Saturation field of competing exchange on the J₁–J₂ triangular lattice, J = (−1, 0.5)

Spins 1/2 sit on the infinite J₁–J₂ triangular lattice. Its 2D cell has one site (A), and A(1,0) is A shifted by (1,0) cells. Each cell's six bonds form two symmetry classes:
class 1, J₁ = −1: A–A(1,0), A–A(0,1), A–A(1,−1) (first neighbours, making a connected net)
class 2, J₂ = 0.5: A–A(1,1), A–A(2,−1), A–A(1,−2) (second neighbours, making separate nets)
H = Σ J Sᵢ·Sⱼ − h Σ Sᶻᵢ counts each bond once, with ħ = 1. Bound h*, the least h at which the fully polarized state is a ground state.

Bounds are rounded outwards (lower ones down, upper ones up), and a tiny safety margin can shift even round values. Gaps and percentages come from the printed bounds.

Let p₁, p₂ average the singlet projector Π = 1/4 − S·S by class, and n average ν = 1/2 − Sᶻ. A cell's energy exceeds the polarized state's by 3p₁ − 1.5 p₂ + hn. Since 0 ≤ Πᵢⱼ ≤ νᵢ + νⱼ, and the antiferromagnetic couplings sum to 3 at A, h* ≤ 3.

A magnon is one flipped spin in a Bloch wave.

Each of these optimized states lies below the polarized one for h under its entry, by interval arithmetic.
state | h* ≥
one magnon, with Bloch phases (0°, 60°) per cell | 0.250
six unentangled spins, repeated by (3,−6) (1,0), with n = 0.07 | 0.233
A search for compact bound states of two, three or four magnons found none that beats one magnon.

Spread the coefficients of 3p₁ − 1.5 p₂ + hn over a cluster to make an operator W, perhaps with added terms whose weights cancel over equivalent places. If W ≥ 0, then summing its symmetry copies shows that no state lies below the polarized one, so h* ≤ h. Here are six of 50 clusters tried with tuned weights, each the best trade-off of bound and simplicity in its size range, except V, picked as a weaker contrast:
I, a tetrahedron: A, A(1,0), A(0,−1), A(−1,1)
II, a class-1 bond with four of its 16 neighbours: A, A(1,0), A(0,−1), A(1,1), A(−1,1), A(2,−1)
III, a triangle with six of its 19 neighbours: A, A(1,0), A(0,−1), A(1,−1), A(−1,1), A(−1,0), A(0,1), A(2,0), A(0,−2)
IV, A with ten of its twelve neighbours and one further site: A, A(−1,0), A(0,−1), A(−1,1), A(1,0), A(0,1), A(1,−1), A(−2,0), A(−1,−1), A(−2,1), A(1,−2), A(−1,2)
V, a class-2 triangle with nine of its 22 neighbours: A, A(1,1), A(−1,2), A(1,0), A(−1,1), A(0,2), A(−1,0), A(2,0), A(1,−1), A(1,2), A(−2,2), A(−1,3)
VI, A with its twelve neighbours and one further site: A, A(−1,0), A(0,−1), A(−1,1), A(1,0), A(0,1), A(1,−1), A(−2,0), A(−1,−1), A(−2,1), A(1,−2), A(−1,2), A(1,1), A(2,−1)
The table has the best h at which a search by Newton's method certified each, to 0.001, with the number of free weights in brackets.
cluster | sites | equal weights | tuned weights | added pair terms | added three-site terms | gap relative to 0.250 | seconds
I | 4 | 1.001 | 0.584 (1) | none free | none free | 134% | 0.4
II | 6 | 0.916 | 0.529 (3) | 0.527 (7) | 0.520 (12) | 108% | 2
III | 9 | 1.171 | 0.496 (17) | 0.482 (47) | not run | 93% | 9
IV | 12 | 0.796 | 0.436 (27) | 0.425 (91) | not run | 70% | 49
V | 12 | 1.001 | 0.860 (3) | 0.693 (9) | not run | 177% | 14
VI | 14 | 0.975 | 0.398 (33) | not run | not run | 59% | 37

At h = 0.53, number the sites of II from 1 to 6 and share out these weights evenly:
Π, class 1, total 3: 0.998 over 1–2; 2.002 over 1–3, 1–5, 2–4, 2–6
Π, class 2, total −1.5: −0.98 over 1–4, 1–6, 2–3, 2–5; −0.52 over 3–5, 4–6
ν, total 0.53: 0 over 1, 2; 0.53 over 3, 4, 5, 6
With 1 to 6 flipped spins, W's lowest levels are 0.00025, 0.00050, 0.00050, 0.00050, 0.27, 0.53. Interval Cholesky factorization proves W ≥ 0.00024 outside the polarized state, where it vanishes, so h* ≤ 0.53. The table's 0.529 comes from a separate certificate at that h, with the weights tuned to seven decimals.

The best upper bound is the table's entry for VI with tuned weights, whose certificate isn't printed. So 0.250 ≤ h* ≤ 0.398. Cluster VI closes 95% of the distance from 3 to 0.250. No state tried beats the single magnon's 0.250, but the bounds leave room for one.